Glauber dynamics of the hard-core gas on the three-leg tube

Every site of the three-leg tube (each site has 2 leg bonds and 2 rung bonds) has a particle (●) or none (○). A configuration's weight has a factor 0 per bond with both ends occupied and 1/3 per particle. At rate 1 each site is redrawn given the rest. Bound the generator's least nonzero decay rate Δ, for all large periodic systems whose length is a multiple of 6 cells.

All bounds and ranges are rounded outwards (lower limits down, upper ones up). The percentage width comes from the printed bounds.

Dobrushin's bound. A one-site difference between two coupled copies heals at rate 1. It spreads to a neighbour no faster than its influence, the total variation by which it changes that neighbour's law. So Δ ≥ 1 − Σ influence. Throughout, outside neighbours are treated as independent, even if shared or adjacent, which only adds cases. A site's law, as one neighbour (the partner) changes, with one row for each value of its odds:
other neighbours | odds ●:○ without the partner | P(●) if the partner is ●, ○ | influence
leg bond:
leg ●, rung ●● | 0:1 | 0, 0 | 0
leg ○, rung ○○ | 1:3 | 0, 1/4 | 1/4
rung bond:
leg ●●, rung ● | 0:1 | 0, 0 | 0
leg ○○, rung ○ | 1:3 | 0, 1/4 | 1/4
Here 1 − (2·1/4 + 2·1/4) is 0, so it fails.

Pairs. Minus the generator is a sum H of projectors hₓ = 1 − (conditional average over site x), which commute unless adjacent, so H² ≥ H + Σ{h,h′} over bonds. Also {h,h′} ≥ −c(h + h′), with c the two sites' maximal correlation given the rest. The largest distinct values:
bond | their odds without each other | joint weights | c²
leg | 1:3, 1:3 | [[0,1], [1,3]] | 1²/(1·4·1·4) = 1/16
rung | 1:3, 1:3 | [[0,1], [1,3]] | 1²/(1·4·1·4) = 1/16
So the largest c on each bond equals the largest influence, and this gains nothing on Dobrushin.

Clusters. A semidefinite program shares the products in H² among the bonds and the connected sets of k sites, so that each set's Σb{h,h′} + Σah is ≥ 0 for every boundary. Then Δ ≥ 1 − Σa, summed over the sets that contain a site.
k | shapes | boundary cases | Δ ≥ (each a constant) | Δ ≥ (each a depends on the neighbours) | unknowns in the latter | seconds
2 | 2 | 4 | none | none | 2 | 0.01
3 | 3 | 19 | 0.309 | 0.309 | 14 | 0.02
4 | 7 | 74 | 0.358 | 0.358 | 48 | 0.07
5 | 12 | 298 | 0.398 | 0.398 | 147 | 0.4
Without the positive products of non-neighbours, k = 5 gives 0.289.

Upper bound. Δ ≤ ⟨H²⟩/⟨H⟩ for any test function. Take Σεₓuₓ, with u = 1, 0 on ●, ○ and ε having phases in multiples of π/3 whose differences have mean cosine −1 on leg bonds and −1/2 on rung bonds (averaging over the pattern's symmetric images gives every such bond that mean). With dₓ = hₓuₓ, the ratio is 1 + 2Σ_bonds Re(ε*ε′)⟨dd′⟩/Σ_sites |ε|²⟨d²⟩. Each average lies between its extremes over all boundary conditions of a surrounding patch:
patch | ⟨d²⟩ | ⟨dd′⟩ leg | ⟨dd′⟩ rung | Δ ≤
8 sites (0.01 s) | 0.075 to 0.165 | 0.0103 to 0.0376 | 0.0127 to 0.0376 | 0.799
10 sites (0.01 s) | 0.075 to 0.126 | 0.0103 to 0.0263 | 0.0127 to 0.0291 | 0.736
14 sites (0.03 s) | 0.093 to 0.111 | 0.0103 to 0.015 | 0.0141 to 0.0186 | 0.688
20 sites (0.7 s) | 0.103 to 0.107 | 0.0139 to 0.015 | 0.0173 to 0.0183 | 0.579
Per cell, the last is 1 + (−6·0.0139 − 3·0.0173)/(3·0.107). So 0.398 ≤ Δ ≤ 0.579, a width of 31% of the upper bound.